Saturation field of competing exchange on an eight-coordinated hexagonal net, J = (0.6, −3, 1)

Spins 1/2 sit on an infinite eight-coordinated hexagonal net. Its 3D cell has six sites (A1 to A6), and A1(0,0,1) is A1 shifted by (0,0,1) cells. Each cell's 24 bonds form three symmetry classes:
class 1, J₁ = 0.6: A1–A3, A1–A6, A2–A4, A2–A5, A3–A6, A4–A5 (making triangles)
class 2, J₂ = −3: A1–A1(0,0,1), A2–A2(0,0,1), A3–A3(0,0,1), A4–A4(0,0,1), A5–A5(0,0,1), A6–A6(0,0,1) (making chains)
class 3, J₃ = 1: A1–A2, A1–A2(0,0,−1), A1–A2(−1,−1,0), A1–A2(−1,−1,−1), A3–A4(0,−2,0), A3–A4(−1,−2,0), A3–A4(0,−2,−1), A3–A4(−1,−2,−1), A5–A6(−1,0,0), A5–A6(−1,1,0), A5–A6(−1,0,1), A5–A6(−1,1,1) (making sheets)
H = Σ J Sᵢ·Sⱼ − h Σ Sᶻᵢ counts each bond once, with ħ = 1. Bound h*, the least h at which the fully polarized state is a ground state.

Bounds are rounded outwards (lower ones down, upper ones up), and a tiny safety margin can shift even round values. Gaps come from the printed bounds.

Let p₁, p₂, p₃ average the singlet projector Π = 1/4 − S·S by class, and n average ν = 1/2 − Sᶻ. A cell's energy exceeds the polarized state's by −3.6 p₁ + 18p₂ − 12p₃ + 6hn. Since 0 ≤ Πᵢⱼ ≤ νᵢ + νⱼ, and the antiferromagnetic couplings sum to 5.2 at A1, h* ≤ 5.2.

Give a magnon, or one flipped spin, the amplitudes u = −1, 1, 1, −1, 0, 0 on A1, A2, A3, A4, A5, A6 in every cell. A bond's Π is then (Δu)²/2, and by class Σ(Δu)² is 4 × 1² + 2 × 2² = 12, 0 and 8 × 2² = 32. So h* ≥ (0.6 × 12 + 32)/(2 × 4) = 49/10 = 4.9.

A search for compact bound states of two, three or four magnons found none that beats one magnon.

Spread the coefficients of −3.6 p₁ + 18p₂ − 12p₃ + 6hn over a cluster to make an operator W, perhaps with added terms whose weights cancel over equivalent places. If W ≥ 0, then summing its symmetry copies shows that no state lies below the polarized one, so h* ≤ h. Here is one of 12 clusters tried with tuned weights, the best trade-off of bound and simplicity in its size range:
I, a triangle with three of its 15 neighbours: A1, A2, A2(0,0,−1), A1(1,1,0), A6, A3
The table has the best h at which a search by Newton's method certified each, to 0.001, with the number of free weights in brackets.
cluster | sites | equal weights | tuned weights | added pair terms | added three-site terms | gap relative to 4.900 | seconds
I | 6 | 6.438 | 4.901 (7) | 4.901 (13) | 4.901 (19) | 0.020% | 0.6

At h = 4.91, number the sites of I from 1 to 6 and share out these weights evenly:
Π, class 1, total −3.6: −1.2 over 1–5; −1.2 over 1–6; −1.2 over 5–6
Π, class 2, total 18: 18 over 2–3
Π, class 3, total −12: −5.55 over 1–2, 1–3; −6.45 over 2–4, 3–4
ν, total 29.46: 7.36 over 1; 12.02 over 2, 3; 6.46 over 4; 1.81 over 5; 1.81 over 6
With 1 to 6 flipped spins, W's lowest levels are 0.010, 0.33, 2.7, 6.4, 16, 29. Interval Cholesky factorization proves W ≥ 0.0099 outside the polarized state, where it vanishes, so h* ≤ 4.91. The table's 4.901 comes from a separate certificate at that h, with the weights tuned to seven decimals.

The best upper bound is the table's entry for I with tuned weights, whose certificate isn't printed. So 4.900 ≤ h* ≤ 4.901. The two sides are only 0.001 apart.